Delsarte–Yudin bounds for 116 axes on ℝP⁶ with the Yukawa repulsion exp(−5r)/r

N = 116 undirected axes in ℝ⁷ act as classical particles. Two at an angle θ have the distance r = sin θ. The energy E sums exp(−5r)/r over all 6670 pairs, and E₀ is its minimum.

Bounds are rounded outwards (lower ones down, upper ones up). Gaps come from the printed bounds, and shares of the gap are rounded so that they add up.

Write exp(−5r)/r as f(t), with t = cos²θ. The zonal polynomials of ℝP⁶ are P₁ = (7t − 1)/6, P₂ = (33t² − 18t + 1)/16, P₃ = (143t³ − 143t² + 33t − 1)/32, P₄ = (4199t⁴ − 6188t³ + 2730t² − 364t + 7)/384, … By the addition theorem, each structure factor S_k = 1 + (1/58) Σ_pairs P_k(t) is a sum of squares. For h = Σ c_k P_k,
E = 6728 c₀ − 58 h(1) + Σ_pairs (f − h) + 58 Σ_(k≥1) c_k S_k,
so E₀ ≥ 6728 c₀ − 58 h(1) if h ≤ f and c₁, c₂, … ≥ 0.

Where should h touch f? The uniform moments are ⟨t^j⟩ = 1/7, 1/21, 5/231, 5/429, … If S₁ to S_m vanished, a particle's 115 partners would have Σ t^j = 116⟨t^j⟩ − 1 = 109/7, 95/21, 349/231, 151/429, … up to j = m. Rule m, the Gauss or Radau quadrature for these sums, puts w partners at each root t of a polynomial. As f's derivatives are nonnegative, its Hermite interpolant there is an h ≤ f. Each has c_k ≥ 0, and proves E₀ ≥ 58 Σ w f. The last column is the rule's own 1 + Σ w P_(m+1)(t), which no real configuration can make negative. All entries are calculated from the unrounded t and w.
m | polynomial | t (w) | f(t) | lower bound | S_(m+1)
1 | 805t − 109 | 0.135 (115) | 0.01029 | 68.6 | −5.0
2 | t(327t − 95) | 0 (61.4), 0.291 (53.6) | 0.006738, 0.01760 | 78.70 | −0.88
3 | 363t² − 135t + 4 | 0.032 (76.44), 0.339 (38.56) | 0.007434, 0.02114 | 80.249 | 1.8
At m = 4, the rule has a root outside (0, 1). Rule 3 has S₅ = 1.4, S₆ = −0.010, S₇ = 1.7, S₈ = 0.78, S₉ = 1.0.

For an explicit h of degree 3, round the nodes to 0.05, 0.05, 0.35, 0.35 (doubled where h is tangent). Calculated unrounded and shown to 7 decimals, f's divided differences are
order 0: 0.007846, 0.007846, 0.0220215, 0.0220215
order 1: 0.0242541, 0.0472515, 0.0852253
order 2: 0.0766583, 0.1265791
order 3: 0.1664028
h = 0.007846 + 0.0242541(t − 0.05) + 0.0766583(t − 0.05)² + 0.1664028(t − 0.05)²(t − 0.35)
= 0.0066793 + 0.0228283t + 0.001777t² + 0.1664028t³
= 0.013627 + 0.0652818 P₁ + 0.0815417 P₂ + 0.037237 P₃.
Here f − h = (t − 0.05)²(t − 0.35)² f⁽⁴⁾(ξ)/24 ≥ 0, h(1) = 0.1976875 and E₀ ≥ 80.21.

Rule 3 violates S₆ ≥ 0. Linear programs go further, with h ≤ f proved in interval arithmetic.
degree | k > 3 held at S_k ≈ 0 | nearest shells t (w) with w ≥ 0.01, uncertified | lower bound | next S_k ≤ −0.002 (k ≤ 16) | seconds
6 | 6 | 0 (1.29), 0.033 (75.2), 0.34 (38.52) | 80.251 | – | 0.05

The best of 587 numerical descents has, numerically, 116 inequivalent sites, with t from 0 to 0.466. Its verified energy gives 80.251 ≤ E₀ ≤ 80.624. Random positions average 102.67, so the correlation energy (the amount that the upper bound saves) is 22.05. Relative to the correlation energy, the gap is 55% at degree 1, 8.7% at 2, 1.7% at 3 and 1.7% at 6.

Of the remaining gap of 0.373, Σ (f − h) supplies 47.5% (all shares are uncertified, and from unrounded values). Here the trial's pairs are assigned to the relaxed optimum's nearest shell in t:
r | partners, relaxed | partners, trial | share of gap
0.813 | 38.5 | 38.5 | 40.6%
0.983 | 75.2 | 41.33 | 6.8%
1.000 | 1.29 | 35.17 | 0.1%
The S_k supply 52.5%. Forbidding P_k at degree 6 adds the last column to the relative gap. A 0 means zero within the solvers' tolerance.
k | c_k | relaxed S_k | trial S_k | share of gap | loss
1 | 0.0650 | 0 | 0.00014 | 0.2% | 145%
2 | 0.0806 | 0 | 0.0010 | 1.3% | 49%
3 | 0.0362 | 0 | 0.032 | 17.8% | 5.8%
4 | 0 | 1.8 | 1.9 | 0% | 0
5 | 0 | 1.4 | 0.88 | 0% | 0
6 | 0.00282 | 0 | 0.76 | 33.2% | 0.0073%

No slack term can exceed the gap, so a ground state has every r ≥ 0.34 (by interval bounds on the last f − h; the trial's least is 0.731) and S₁ ≤ 0.373/(58c₁) ≤ 0.099.